A particle in a polyiamond of 45 triangles

·· ▲A ▼B ▲C ·· ▲D ▼E ▲F ▼G ··
·· ▼H ▲I ▼J ▲K ▼L ▲M ▼N ▲O ▼P
·· ▲Q ▼R ▲S ▼T ▲U ▼V ▲W ▼X ▲Y
▲Z ▼a ▲b ▼c ▲d ▼e ▲f ▼g ▲h ▼i
▼j ·· ▼k ▲l ▼m ▲n ▼o ▲p ▼q ··
·· ·· ·· ▼r ·· ▼s ·· ·· ·· ··

These equilateral triangles of side 1 are joined along their common edges. Bound the lowest eigenvalue λ₁ of the continuum −∇² with hard walls. Where is the particle?

Bounds are rounded outwards (lower ones down, upper ones up), and the tabulated levels μ are rounded down. Gaps come from the printed bounds.

The area is 45√3/4, so Faber–Krahn gives λ₁ ≥ 0.9324. Along the three lattice directions, chord lengths ℓ are at most (6, 5, 5) in U, d and e; (5, 5, 5) in K, S, T, c and f; (6, 5, 4) in M, N, V and m. Each chord costs at least π²/ℓ², |∇ψ|² is 2/3 of the three squared derivatives' sum, and no triangle, listed or not, has a smaller Σ1/ℓ² than the first, so λ₁ ≥ (2π²/3)(1/36 + 1/25 + 1/25) ≥ 0.7091.

Crouzeix–Raviart functions are linear on each triangle and match only at edge midpoints. Their lowest level μ obeys μu = 16u − 4s, where s sums u over the other edges of an edge's two triangles. By Collatz–Wielandt, the largest s/u for any positive u on the 56 inner edges bounds μ from below:

edge | u | s | s/u ≤
AB | 5 | 8 + 9 = 17 | 3.400
AH | 8 | 5 + 23 = 28 | 3.500
BC | 9 | 5 + 27 = 32 | 3.556
CJ | 27 | 9 + 38 + 52 = 99 | 3.667
DE | 14 | 35 + 16 = 51 | 3.643
DL | 35 | 14 + 58 + 58 = 130 | 3.715
EF | 16 | 14 + 13 + 32 = 59 | 3.688
FG | 13 | 16 + 32 = 48 | 3.693
FN | 32 | 16 + 13 + 53 + 38 = 120 | 3.750
HI | 23 | 8 + 38 + 40 = 86 | 3.740
IJ | 38 | 27 + 23 + 40 + 52 = 142 | 3.737
IR | 40 | 23 + 38 + 32 + 57 = 150 | 3.750
JK | 52 | 27 + 38 + 58 + 71 = 194 | 3.731
KL | 58 | 35 + 52 + 71 + 58 = 216 | 3.725
KT | 71 | 52 + 58 + 74 + 83 = 267 | 3.761
LM | 58 | 35 + 58 + 53 + 71 = 217 | 3.742
MN | 53 | 32 + 58 + 71 + 38 = 199 | 3.755
MV | 71 | 58 + 53 + 83 + 72 = 266 | 3.747
NO | 38 | 32 + 53 + 20 + 37 = 142 | 3.737
OP | 20 | 38 + 37 = 75 | 3.750
OX | 37 | 38 + 20 + 53 + 28 = 139 | 3.757
QR | 32 | 40 + 21 + 57 = 118 | 3.688
Qa | 21 | 32 + 15 + 31 = 78 | 3.715
RS | 57 | 40 + 32 + 74 + 67 = 213 | 3.737
ST | 74 | 71 + 57 + 67 + 83 = 278 | 3.757
Sc | 67 | 57 + 74 + 52 + 68 = 251 | 3.747
TU | 83 | 71 + 74 + 83 + 84 = 312 | 3.760
UV | 83 | 71 + 83 + 84 + 72 = 310 | 3.735
Ue | 84 | 83 + 83 + 76 + 74 = 316 | 3.762
VW | 72 | 71 + 83 + 53 + 62 = 269 | 3.737
WX | 53 | 37 + 72 + 62 + 28 = 199 | 3.755
Wg | 62 | 72 + 53 + 63 + 45 = 233 | 3.759
XY | 28 | 37 + 53 + 14 = 104 | 3.715
Yi | 14 | 28 + 22 = 50 | 3.572
Za | 15 | 21 + 4 + 31 = 56 | 3.734
Zj | 4 | 15 | 3.750
ab | 31 | 21 + 15 + 52 + 28 = 116 | 3.742
bc | 52 | 67 + 31 + 28 + 68 = 194 | 3.731
bk | 28 | 31 + 52 + 22 = 105 | 3.750
cd | 68 | 67 + 52 + 76 + 60 = 255 | 3.750
de | 76 | 84 + 68 + 60 + 74 = 286 | 3.764
dm | 60 | 68 + 76 + 38 + 43 = 225 | 3.750
ef | 74 | 84 + 76 + 63 + 55 = 278 | 3.757
fg | 63 | 62 + 74 + 55 + 45 = 236 | 3.747
fo | 55 | 74 + 63 + 40 + 29 = 206 | 3.746
gh | 45 | 62 + 63 + 22 + 22 = 169 | 3.756
hi | 22 | 14 + 45 + 22 = 81 | 3.682
hq | 22 | 45 + 22 + 14 = 81 | 3.682
kl | 22 | 28 + 38 + 16 = 82 | 3.728
lm | 38 | 60 + 22 + 16 + 43 = 141 | 3.711
lr | 16 | 22 + 38 = 60 | 3.750
mn | 43 | 60 + 38 + 40 + 23 = 161 | 3.745
no | 40 | 55 + 43 + 23 + 29 = 150 | 3.750
ns | 23 | 43 + 40 = 83 | 3.609
op | 29 | 55 + 40 + 14 = 109 | 3.759
pq | 14 | 22 + 29 = 51 | 3.643

So μ ≥ 16 − 4×143/38 = 18/19, from de. Liu's bound 1/λ₁ ≤ 1/μ + (0.1893h)² allows for what such functions miss on triangles of side h. With h = 1 it gives λ₁ ≥ 0.9162. From above, take a continuous piecewise linear ψ with these values on the lattice with h = 1/2, where dots lie on the wall:

         ·   ·   ·       ·   ·   ·   ·   ·
       ·   1   1   ·   ·   3   3   1   ·
     ·   1   3   4   ·   6   7   5   ·   ·   ·
       ·   3   7   9  10  12  11   7   3   ·
         ·   7  12  15  16  16  12   7   ·
       ·   6  12  16  19  19  17  12   6   ·
     ·   4  10  15  19  20  19  15   9   4   ·
   ·   2   6  11  15  18  18  15  11   5   ·
 ·   0   ·   6  10  13  14  13  10   5   ·
   ·   ·   ·   4   7   8   8   6   4   ·
     ·       ·   2   ·   3   ·   ·   ·
               ·   ·   ·   ·
                 ·       ·

With Σψ² = 7712 and Σψψ′ = 21397 over neighbouring pairs, λ₁ ≤ 32(23136 − 21397)/(23136 + 21397) ≤ 1.250. On finer meshes, the same two methods give:

h | edges | μ | lower | upper | gap/upper | time
1/2 | 247 | 1.106 | 1.095 | 1.240 | 12% | 10 ms
1/4 | 1034 | 1.140 | 1.137 | 1.192 | 4.6% | 30 ms
1/8 | 4228 | 1.154 | 1.153 | 1.175 | 1.9% | 80 ms
1/16 | 17096 | 1.1602 | 1.1600 | 1.1685 | 0.73% | 1.4 s (also bounding λ₂ to λ₅)

Given λ₂ ≥ 2.69 from the last mesh, Lehmann–Goerisch with 3677 quartic functions narrows this to 1.164240 ≤ λ₁ ≤ 1.164275.

From the largest down, the probabilities in the best trial state, and in brackets those of the Crouzeix–Raviart eigenvector at h = 1 (both uncertified), are U 9.5% (8.7%), e 8.6% (7.7%), V 7.6% (7.0%), T 7.4% (7.2%), d 6.1% (5.9%), f 5.8% (5.2%), S 5.5% (5.4%), W 5.4% (4.9%), c 5.1% (4.9%), g 4.7% (4.1%), M 4.5% (4.5%), K 3.8% (4.4%) and the other 33 together 26.0% (30.1%).